Model of an ion on its second red and first blue sidebands: lowest level of a sector

A doublet (σz = ±1, σ₊ = σ₋† = |↑⟩⟨↓|) couples to an untruncated oscillator a. In units of a's quantum,
H = a†a + σz + 0.25(a²σ₊ + a†²σ₋) + 0.4(a†σ₊ + aσ₋).
Enclose the lowest energy E among the states that H connects to |0,↓⟩ (no quanta).

Bounds are rounded outwards (lower ones down, upper ones up). Gaps, misses and percentage errors come from the printed numbers.

a²σ₊ annihilates |0,↓⟩, and a†σ₊ and a†²σ₋ alternately generate |0,↓⟩, |1,↑⟩, |3,↓⟩, |4,↑⟩, |6,↓⟩, …. In this chain d(n) = ⟨n|H|n⟩ and β(n) = ⟨n−1|H|n⟩², counting sites from 0.
|3j,↓⟩: d(2j) = 3j − 1, β(2j) = 0.0625(3j)(3j−1).
|3j+1,↑⟩: d(2j+1) = (3j+1) + 1 = 3j + 2, β(2j+1) = 0.16(3j+1).
Thus d = −1, 2, 2, 5, 5, 8, 8, 11, … and β = 0, 0.16, 0.375, 0.64, 1.875, 1.12, 4.5, 1.6, ….

For any weight q > 0, a link can lower the energy by at most qψ(n)² + (β/q)ψ(n−1)², by a completed square. So H ≥ diag R, with R(n) = d(n) − q(n) − β(n+1)/q(n+1) and q(0) = 0. The weights q(2j) = 3j and q(2j+1) = 0.8(3j+1) give
R(2j) = 3j − 1 − 3j − 0.2 = −1.2,
R(2j+1) = 3j + 2 − 0.8(3j+1) − 0.0625(3j+2) = 0.4125j + 1.075.
So R = −1.2, 1.075, −1.2, 1.4875, −1.2, … and E ≥ R(0) = −1.2.

Now keep sites 0 to 3 exact. For the tail, q(2j) = 0.625(3j) and q(2j+1) = 0.625(3j+1) give
R(2j) = 3j − 1 − 0.625(3j) − 0.256 = 1.125j − 1.256,
R(2j+1) = 3j + 2 − 0.625(3j+1) − 0.1(3j+2) = 0.825j + 1.175.
Beyond site 3, R(n) ≥ R(4) = 0.994 ≥ x = −1.0548, so there the pivots of H − x, eliminated inwards by p(n) = d(n) − x − β(n+1)/p(n+1), are at least q(n). From q(4) = 3.75, rounding down:
p(3): 6.0548 − 1.875/3.75 → 5.5548
p(2): 3.0548 − 0.64/5.5548 → 2.9395
p(1): 3.0548 − 0.375/2.9395 → 2.9272
p(0): 0.0548 − 0.16/2.9272 → 0.0001
All are positive, so E ≥ −1.0548. The state ψ = (100, −14, 3) has Σψ² = 10205 and Σdψ² = −10000 + 392 + 18 = −9590, and the links subtract 2(1400√0.16 + 42√0.375) ≥ 1171.4, so ⟨H⟩ ≤ (−9590 − 1171.4)/10205 ≤ −1.0545.

The coupling lowers the level by S = d(0) − E ≈ 0.0547. Each row is a separate certificate, whose pivots keep more digits than the worked ones.
last site kept | lower (pivots) | upper (chain cut there) | gap/S | time
1 | −1.0561 | −1.0524 | 0.068 | 3 ms
2 | −1.05478 | −1.05457 | 0.0038 | 4 ms
3 | −1.0546619 | −1.0546543 | 1.4e-4 | 3 ms
4 | −1.05465904 | −1.05465882 | 4.0e-6 | 3 ms
5 | −1.054658939 | −1.054658928 | 2.0e-7 | 3 ms

The bound −1.2 misses by 266% of S, of which 29% is ⟨R⟩ − R(0) and 71% the dropped squares. Uncertified, ⟨a†a⟩ ≈ 0.0208 and ⟨σz⟩ ≈ −0.963.

Second-order perturbation theory about site 0 gives −1 − 0.16/3 ≈ −1.0533333, which is too high by 2.4% of S. Fourth order adds (0.16/3²)(0.16/3 − 0.375/3) ≈ −0.0012741, and the sum, −1.0546074, is too high by 0.094% of S.

With the couplings scaled by λ, new round weights, and the miss and S taken from each row's upper bound:
λ | bound from the least R | E | its miss/S
0.25 | −1.01250 | [−1.00334, −1.00333] | 275%
0.5 | −1.0500 | [−1.0135, −1.0134] | 273%
1.5 | −1.450 | [−1.128, −1.127] | 254%
2 | −2.000 | [−1.239, −1.238] | 320%
3 | −4.600 | [−1.779, −1.778] | 363%